A strict-correlation bound on the ground state of three electrons hopping on 9 sites of a simple cubic lattice

A finite lattice model has three spin-½ electrons, at most two per site. The sites are A (0,1,0), B (0,2,0), C (0,0,1), D (0,1,1), E (1,1,1), F (0,2,1), G (1,2,1), H (0,2,2), J (0,3,2). The softened Coulomb pair energy 200/√(r² + 1) is rounded to w = 141, 115, 100, 89, 82, 76, 67, 60 at squared distances r² = 1, 2, 3, 4, 5, 6, 8, 10. A pair on one site has w = 200. A trap 14r² around F gives the rounded site energies v = A 28, B 14, C 56, D 14, E 28, F 0, G 14, H 14, J 28. With n_i counting the particles on site i, the Hamiltonian is Ĥ = T + Σ v_i n_i + W, where W is the total repulsion and T hops with amplitude −t = −20 along the bonds AB, AD, BF, CD, DE, DF, EG, FG, FH, HJ. E₀ is its lowest eigenvalue.

Bounds are rounded outwards (lower ones down, upper ones up). Gaps come from the printed numbers.

The pair energies are
    A   B   C   D   E   F   G   H   J
A 200 141 115 141 115 115 100  82  67
B     200  82 115 100 141 115  89  82
C         200 141 115  89  82  82  60
D             200 141 141 115 115  82
E                 200 115 141 100  76
F                     200 141 141 115
G                         200 115 100
H                             200 141
J                                 200

Upper bounds. Without hopping, the best configuration (list of occupied sites) is BCJ, with repulsion 82 + 82 + 60 = 224 and site energy 98, so E₀ ≤ 322. A trial vector from diagonalizing 324 states of least |S_z| gives E₀ ≤ 249.06, with ⟨n⟩ = A 0.33, B 0.43, C 0.13, D 0.41, E 0.25, F 0.27, G 0.18, H 0.27, J 0.73. Gaps are relative to the 72.94 that hopping gains.

Lower bounds. For any potential u, Ĥ = (T + Σ (v_i + u_i) n_i) + (W − Σ u_i n_i). The first part describes free fermions, and is at least the sum of its lowest filled levels, which are rounded down here. The second is classical, and is at least its minimum over the 156 configurations.
1. Take u = 0. The filled levels sum to −2·40.79 − 6.22 = −87.80. The classical minimum is 224, at BCJ. So E₀ ≥ 136.20 (gap 155%).
2. Take u = −v, which leaves bare hopping. The filled levels sum to −2·52.71 − 25.38 = −130.80. The classical minimum is 224 + 98 = 322, at BCJ. So E₀ ≥ 191.20 (gap 79%).
3. Take the mean field of the trial occupations, Σ_{j≠i} w_ij ⟨n_j⟩ + 100⟨n_i⟩, rounded and shifted: u = (37, 37, 0, 62, 40, 93, 58, 59, 0). The filled levels sum to 2·17.04 + 22.10 = 56.18. The classical minimum is 297 − 154 = 143, at AGH. So E₀ ≥ 199.18 (gap 68%).
4. Maximize over u, which is Kohn–Sham theory with the strictly correlated functional, and round: u = (33, 36, 0, 67, 39, 88, 50, 58, 20). The filled levels sum to 2·17.42 + 35.59 = 70.43. The classical minimum is 297 − 141 = 156, at AFJ (tied with AGH, BDJ, BEH and CFJ). So E₀ ≥ 226.43 (gap 31%).

Before u is rounded, mixtures of the free ground states and of the classical minima share one density, A 0.39, B 0.51, C 0.10, D 0.35, E 0.16, F 0.32, G 0.17, H 0.33, J 0.67 (uncertified). The determinant of the filled levels is itself a trial state, with energy at most 263.5. The gap of 22.63 has two sources: the trial vector lies 7.37 above step 4's sum of levels and 15.26 above its classical minimum. Eight of the vector's likeliest configurations are
configuration | repulsion W | Σu | W − Σu above its minimum | probability
BDJ | 115 + 82 + 82 = 279 | 123 | 0 | 0.110
BEJ | 100 + 82 + 76 = 258 | 95 | 7 | 0.070
ADJ | 141 + 67 + 82 = 290 | 120 | 14 | 0.053
DFJ | 141 + 82 + 115 = 338 | 175 | 7 | 0.052
AFJ | 115 + 67 + 115 = 297 | 141 | 0 | 0.050
AEJ | 115 + 67 + 76 = 258 | 92 | 10 | 0.045
AGJ | 100 + 67 + 100 = 267 | 103 | 8 | 0.044
BDH | 115 + 89 + 115 = 319 | 161 | 2 | 0.040

Changing the hopping, with u optimized anew and each gap relative to that hopping's gain:
t | E₀ ≥, with u = 0 | E₀ ≥, best u | E₀ ≤ | gap
3 | 232.1 | 318.47 | 320.07 | 83%
8 | 208.4 | 295.78 | 307.50 | 81%
20 | 136.2 | 226.43 | 249.06 | 31%
30 | 72.7 | 166.36 | 191.42 | 19%
80 | −251.4 | −150.66 | −121.26 | 6.6%
300 | −1688.4 | −1582.45 | −1550.99 | 1.7%